Interstitial ordering on the simple cubic lattice, with V₁, V₂, V₄ and V₅

The infinite simple cubic lattice consists of the integer points (x, y, z), with metric R² = x² + y² + z². Each site has an occupation n = 0 or 1, and H = Σ V nᵢnⱼ, counting each pair once, with couplings labelled by symmetry class. The particles model guest atoms in the tetrahedral holes of an fcc metal, ignoring any lower symmetry of the host.

class | R² | example | pairs per site
1 | 1 | (0,0,0) to (1,0,0) | 3
2 | 2 | (0,0,0) to (1,1,0) | 6
4 | 4 | (0,0,0) to (2,0,0) | 3
5 | 5 | (0,0,0) to (2,1,0) | 12

Bound the least energy per site E₀ at each filling θ from 0 to 1/2, for (V₁, V₂, V₄, V₅) = (6, 6, −1, 5), (10, 7, −5, −5), (10, 1, 3, 3) and (20, 4, 3, 9).

With spatial averages θ = ⟨n⟩ and P = ⟨nᵢnⱼ⟩, the energy per site is E = 3V₁P₁ + 6V₂P₂ + 3V₄P₄ + 12V₅P₅. An inequality that holds in every state of a small cluster can be averaged over all the cluster's symmetry images. That makes it a linear constraint on these moments in any configuration, periodic or not. Below, a, b, c, … are the values on a cluster's sites, in order, and brackets give the classes of their pairs. Coexisting domains of two structures attain the chord between their points (θ, E). Kanamori's method proves a chord to be E₀ by writing E minus the chord as a sum of nonnegative terms.

For (6, 6, −1, 5), E = 18P₁ + 36P₂ − 3P₄ + 60P₅. A search of periodic cells suggests these structures, with moments (θ, P₁, P₂, P₄, P₅):
I: the empty lattice; (0, 0, 0, 0, 0); E = 0
II: particles only at (0,0,0), with periods (1,1,1), (1,−1,1), (−1,1,1) (4-site cell); (1/4, 0, 0, 1/4, 0); E = −3/4
III: particles only where x + y + z ≡ 0 mod 2 (2-site cell); (1/2, 0, 1/2, 1/2, 0); E = 33/2

On the right triangle a (0,0,0), b (2,0,0), c (0,1,0) [ac in class 1; ab in 4; bc in 5], the integer N = b+c−a has ⟨N⟩ = θ and ⟨N²⟩ = 3θ − 2P₁ − 2P₄ + 2P₅, so N(N−1) ≥ 0 gives L₁ = θ − P₁ − P₄ + P₅ ≥ 0.
Chord I–II is exact, as E + 3θ = 3L₁ + 21P₁ + 36P₂ + 57P₅ ≥ 0.
On the 4-site cluster a (−1,−1,0), b (0,0,0), c (1,0,0), d (0,1,0) [bc, bd in 1; ab, cd in 2; ac, ad in 5], N = a+b+c+d has ⟨N⟩ = 4θ and ⟨N²⟩ = 4θ + 4P₁ + 4P₂ + 4P₅, so (N−1)(N−2) ≥ 0 gives L₂ = 1 − 4θ + 2P₁ + 2P₂ + 2P₅ ≥ 0.
On the tetrahedron a (0,0,0), b (2,1,0), c (2,0,1), d (0,1,1), add these lines, whose means follow the arrows:
  −(a + b + c + d) → −4θ
  ad + bc → 2P₂
  ab + ac + bd + cd → 4P₅
Over 2⁴ states the least sum is −1, so L₃ = 1 − 4θ + 2P₂ + 4P₅ ≥ 0.
Chord II–III is exact, as E − (69θ − 18) = 3L₁ + (21/2)L₂ + (15/2)L₃ + 6P₅ ≥ 0.

So at chemical potential μ the ground state has θ = 1/4 for −3 < μ < 69. A linear program at fixed θ also bounds E₀, starting from the range that the one-site moment leaves each term alone (Fréchet's inequalities). The table gives its bound at the θ of II and III as larger clusters are admitted, and the worst gap there, relative to the 45/4 by which III beats a random arrangement with the same θ, which has E = 111/4.

θ | 1/4 | 1/2 | gap
each term alone (Fréchet) | −3/4 | −3/2 | 160%
plus L on ≤ 3 sites | −3/4 | −3/2 | 160%
plus L on ≤ 4 sites | −3/4 | 33/2 | 0

For (10, 7, −5, −5), E = 30P₁ + 42P₂ − 15P₄ − 60P₅. The candidates are:
I: θ = 0, E = 0
IV: particles only at (0,0,0), with periods (1,0,0), (0,2,0), (0,0,2) (4-site cell); (1/4, 1/12, 0, 1/4, 1/12); E = −25/4
V: particles only where z ≡ 0 mod 2 (2-site cell); (1/2, 1/3, 1/6, 1/2, 1/3); E = −21/2

On the tetrahedron a (0,0,0), b (2,0,0), c (0,1,0), d (0,0,1) [ac, ad in 1; cd in 2; ab in 4; bc, bd in 5], N = a−b+c+d has ⟨N⟩ = 2θ and ⟨N²⟩ = 4θ + 4P₁ + 2P₂ − 2P₄ − 4P₅, so N(N−1) ≥ 0 gives L₄ = θ + 2P₁ + P₂ − P₄ − 2P₅ ≥ 0.
On a (1,0,−1), b (1,−1,0), c (0,0,0), d (2,0,0), e (0,1,0), f (2,1,0), g (0,0,1), k (2,0,1), l (0,1,1), add:
  5(f + k) + 2d → 12θ
  2(ce + cg + df + dk + el + gl) → 12P₁
  8cl + 3(ac + bc) + 2(eg + fk) → 18P₂
  −2(cd + ef + gk) → −6P₄
  −2(de + dg) − 3(ak + bf) − 5(cf + ck + fl + kl) → −30P₅
  3(al + bl) − 2(dl + ek + fg) → 0, in a further class 6, with R² = 6
Over 2⁹ states the least sum is 0, so L₅ = 2θ + 2P₁ + 3P₂ − P₄ − 5P₅ ≥ 0.
Chord I–IV is exact, as E + 25θ = 5L₄ + 10L₅ + 7P₂ ≥ 0.
On the regular tetrahedron a (0,0,0), b (1,1,0), c (1,0,1), d (0,1,1) [all pairs in class 2], N = a+b+c+d has ⟨N⟩ = 4θ and ⟨N²⟩ = 4θ + 12P₂, so (N−1)(N−2) ≥ 0 gives L₆ = 1 − 4θ + 6P₂ ≥ 0.
On a (0,0,−1), b (0,−1,0), c (−1,0,0), d (0,0,0), e (1,0,0), f (0,1,0), g (1,1,0), k (0,0,1), l (1,0,1), m (0,1,1) [ad, bd, cd, de, df, dk, eg, el, fg, fm, kl, km in 1; ab, ac, ae, af, bc, be, bk, cf, ck, dg, dl, dm, ef, ek, fk, gl, gm, lm in 2; ag, bl, cm, em, fl, gk in a further class 3, with R² = 3; ak, bf, ce in 4; al, am, bg, bm, cg, cl in 5], N = d+e+f+g+k+l+m−a−b−c has ⟨N⟩ = 4θ and ⟨N²⟩ = 10θ + 12P₁ + 12P₂ − 6P₄ − 12P₅, so (N−1)(N−2) ≥ 0 gives L₇ = 1 − θ + 6P₁ + 6P₂ − 3P₄ − 6P₅ ≥ 0.
Chord IV–V is exact, as E − (−17θ − 2) = 10L₅ + (1/3)L₆ + (5/3)L₇ ≥ 0.
So θ = 1/4 for −25 < μ < −17. At θ = 1/2 the linear program's bound, with Fréchet's inequalities always kept, drops from −21/2 to −31/2 without L₅, −65/6 without L₆ and −34/3 without L₇. No other single L matters there.

For (10, 1, 3, 3), E = 30P₁ + 6P₂ + 9P₄ + 36P₅. The candidates are:
I: θ = 0, E = 0
VI: particles only at (0,0,0), (1,1,1), with periods (2,2,0), (2,0,2), (0,2,2) (16-site cell); (1/8, 0, 0, 0, 0); E = 0
VII: particles only where x + y − z ≡ 0 mod 4 (4-site cell); (1/4, 0, 1/8, 0, 0); E = 3/4
VIII: particles only where 3x + 5y − z ≡ 0, 2, 4, 8 mod 12 (12-site cell); (1/3, 0, 5/24, 1/6, 0); E = 11/4
IX: particles only where 3x + 5y − z ≡ 0, 2, 4, 6, 8 mod 12 (12-site cell); (5/12, 0, 1/3, 1/3, 0); E = 5
III: θ = 1/2, E = 15/2

Chord I–VI is exact, as E = 30P₁ + 6P₂ + 9P₄ + 36P₅ ≥ 0.
On a (−1,0,0), b (0,0,0), c (1,0,0), d (2,0,0), e (−1,1,0), f (0,1,0), g (1,1,0), k (2,1,0), l (0,2,0), m (1,2,0), add:
  −(b + c + e + f + g + k + l + m) → −8θ
  ab + ae + bc + bf + cd + cg + dk + ef + fg + fl + gk + gm + lm → 13P₁
  be + bg + cf + ck + el + fm + gl + km → 8P₂
  bl + cm + eg + fk → 4P₄
  ag + al + bk + bm + ce + cl + df + dm + em + kl → 10P₅
  ek − ad → 0, in a further class 8′, with R² = 9
Over 2¹⁰ states the least sum is −1, so L₈ = 1 − 8θ + 13P₁ + 8P₂ + 4P₄ + 10P₅ ≥ 0.
Chord VI–VII is exact, as E − (6θ − 3/4) = (3/4)L₈ + (81/4)P₁ + 6P₄ + (57/2)P₅ ≥ 0.
On a (−1,0,0), b (0,0,0), c (1,0,0), d (0,2,0) [ab, bc in 1; ac, bd in 4; ad, cd in 5], N = a+b+c+d has ⟨N⟩ = 4θ and ⟨N²⟩ = 4θ + 4P₁ + 4P₄ + 4P₅, so (N−1)(N−2) ≥ 0 gives L₉ = 1 − 4θ + 2P₁ + 2P₄ + 2P₅ ≥ 0.
On a (0,0,0), b (1,0,0), c (2,0,0), d (0,1,0), e (2,1,0), f (1,2,0), add:
  −2(b + d + e + f) − 3(a + c) → −14θ
  2(ab + ad + bc + ce) → 8P₁
  bd + be + df + ef → 4P₂
  3ac + bf + de → 5P₄
  2(ae + af + cd + cf) → 8P₅
Over 2⁶ states the least sum is −3, so L₁₀ = 3 − 14θ + 8P₁ + 4P₂ + 5P₄ + 8P₅ ≥ 0.
Chord VII–VIII is exact, as E − (24θ − 21/4) = (3/4)L₉ + (3/2)L₁₀ + (33/2)P₁ + (45/2)P₅ ≥ 0.
On a (0,0,−1), b (0,−1,0), c (−2,0,0), d (−1,0,0), e (0,0,0), f (1,0,0), g (2,0,0), k (0,1,0), l (0,0,1), add:
  −4(a + b + d + f + k + l) − 5(c + g) − 10e → −44θ
  4(ae + be + cd + de + ef + ek + el + fg) → 32P₁
  ab + ad + af + ak + bd + bf + bl + dk + dl + fk + fl + kl → 12P₂
  5(ce + eg) + al + bk + df → 13P₄
  2(ac + ag + bc + bg + ck + cl + gk + gl) → 16P₅
Over 2⁹ states the least sum is −10, so L₁₁ = 10 − 44θ + 32P₁ + 12P₂ + 13P₄ + 16P₅ ≥ 0.
Chord VIII–IX is exact, as E − (27θ − 25/4) = (5/4)L₉ + (1/2)L₁₁ + (23/2)P₁ + (51/2)P₅ ≥ 0.
Chord IX–III is exact, as E − (30θ − 15/2) = 3L₂ + (9/2)L₉ + 15P₁ + 21P₅ ≥ 0.
So θ = 1/8 for 0 < μ < 6, θ = 1/4 for 6 < μ < 24, θ = 1/3 for 24 < μ < 27 and θ = 5/12 for 27 < μ < 30. At θ = 1/2 the linear program's bound drops from 15/2 to 93/13 without L₉. No other single L matters there.

For (20, 4, 3, 9), E = 60P₁ + 24P₂ + 9P₄ + 108P₅. The candidates are:
I: θ = 0, E = 0
VI: θ = 1/8, E = 0
II: θ = 1/4, E = 9/4
VIII: θ = 1/3, E = 13/2
IX: θ = 5/12, E = 11
III: θ = 1/2, E = 33/2

Chord I–VI is exact, as E = 60P₁ + 24P₂ + 9P₄ + 108P₅ ≥ 0.
Chord VI–II is exact, as E − (18θ − 9/4) = (9/4)L₈ + (123/4)P₁ + 6P₂ + (171/2)P₅ ≥ 0.
On the sites of L₈, add:
  −4(b + c + e + f + g + k + l + m) → −32θ
  2(bc + bf + cg + ef + fg + fl + gk + gm + lm) + ab + ae + cd + dk → 22P₁
  2(be + bg + cf + ck + el + fm + gl + km) → 16P₂
  2(bl + cm + eg + fk) → 8P₄
  2(bk + bm + ce + cl + em + kl) + ag + al + df + dm → 16P₅
  2ek − 2ad → 0, in class 8′
Over 2¹⁰ states the least sum is −6, so L₁₂ = 3 − 16θ + 11P₁ + 8P₂ + 4P₄ + 8P₅ ≥ 0.
On a cluster of 16 sites, optimized weights (not listed), checked on all 2¹⁶ states, give L₁₃ = 68 − 326θ + 319P₁ + 152P₂ + 54P₄ + 125P₅ ≥ 0.
Chord II–VIII is exact, as E − (51θ − 21/2) = (9/22)L₁₂ + (3/22)L₁₃ + 12P₁ + (1929/22)P₅ ≥ 0.
On a (0,0,−1), b (1,0,−1), c (0,−1,0), d (1,−1,0), e (−1,0,0), f (0,0,0), g (1,0,0), k (2,0,0), l (0,1,0), m (1,1,0), o (0,−1,1), p (1,−1,1), r (0,0,1), s (1,0,1), t (0,1,1), u (1,1,1), add:
  −6(o + p + t + u) − 8(a + b + c + d + l + m + r + s) − 10(e + f + g + k) → −128θ
  6(ef + gk) + 4(op + tu) + 3(af + bg + cf + co + dg + dp + fl + fr + gm + gs + lt + mu + or + ps + rt + su) + 2(ab + cd + fg + lm + rs) → 78P₁
  2(ac + ae + ag + al + bd + bf + bk + bm + ce + cg + cr + df + dk + ds + el + er + fm + fs + gl + gr + km + ks + lr + ms) → 48P₂
  6(ot + pu) + 4(eg + fk) + 2(ar + bs + cl + dm) → 28P₄
  4(ak + be + ck + de + em + es + kl + kr + ou + pt) + 3(ao + at + bp + bu + ct + du + lo + mp) + 2(as + br + cm + dl) → 72P₅
Over 2¹⁶ states the least sum is −28, so L₁₄ = 14 − 64θ + 39P₁ + 24P₂ + 14P₄ + 36P₅ ≥ 0.
On the sites of L₁₄, add:
  −5(o + p + t + u) − 8(a + b + c + d + e + k + l + m + r + s) − 14(f + g) → −128θ
  8(ef + gk) + 5(af + bg + cf + dg + fl + fr + gm + gs) + 3(cd + co + dp + fg + lm + lt + mu + or + ps + rt + su) + 2(ab + rs) + op + tu → 95P₁
  3(fo + ft + gp + gu) + 2(ac + ae + ag + al + bd + bf + bk + bm + ce + cg + cr + df + dk + ds + el + er + fm + fs + gl + gr + km + ks + lr + ms) → 60P₂
  2(ar + bs + cl + dm + eg + fk + ot + pu) → 16P₄
  3(ak + be + ck + de + em + es + kl + kr) + 2(ao + as + at + bp + br + bu + ct + du + lo + mp) + cm + dl + ou + pt → 48P₅
Over 2¹⁶ states the least sum is −28, so L₁₅ = 28 − 128θ + 95P₁ + 60P₂ + 16P₄ + 48P₅ ≥ 0.
Chord VIII–IX is not proved: E − (54θ − 2301/199) = (15/199)L₁₃ + (83/398)L₁₄ + (25/199)L₁₅ + (6323/398)P₁ + (16923/199)P₅ ≥ 0 falls 25/398 short, at moments (75/199, 0, 53/199, 53/199, 0) for which no structure was found.
Chord IX–III is exact, as E − (66θ − 33/2) = 12L₂ + (9/2)L₉ + 27P₁ + 75P₅ ≥ 0.
So θ = 1/8 for 0 < μ < 18 and θ = 1/4 for 18 < μ < 51. This leaves out the structures next to an unproved chord. At θ = 1/2 the linear program's bound drops from 33/2 to 210/13 without L₉. No other single L matters there.

The searches whose results were kept took 4 s.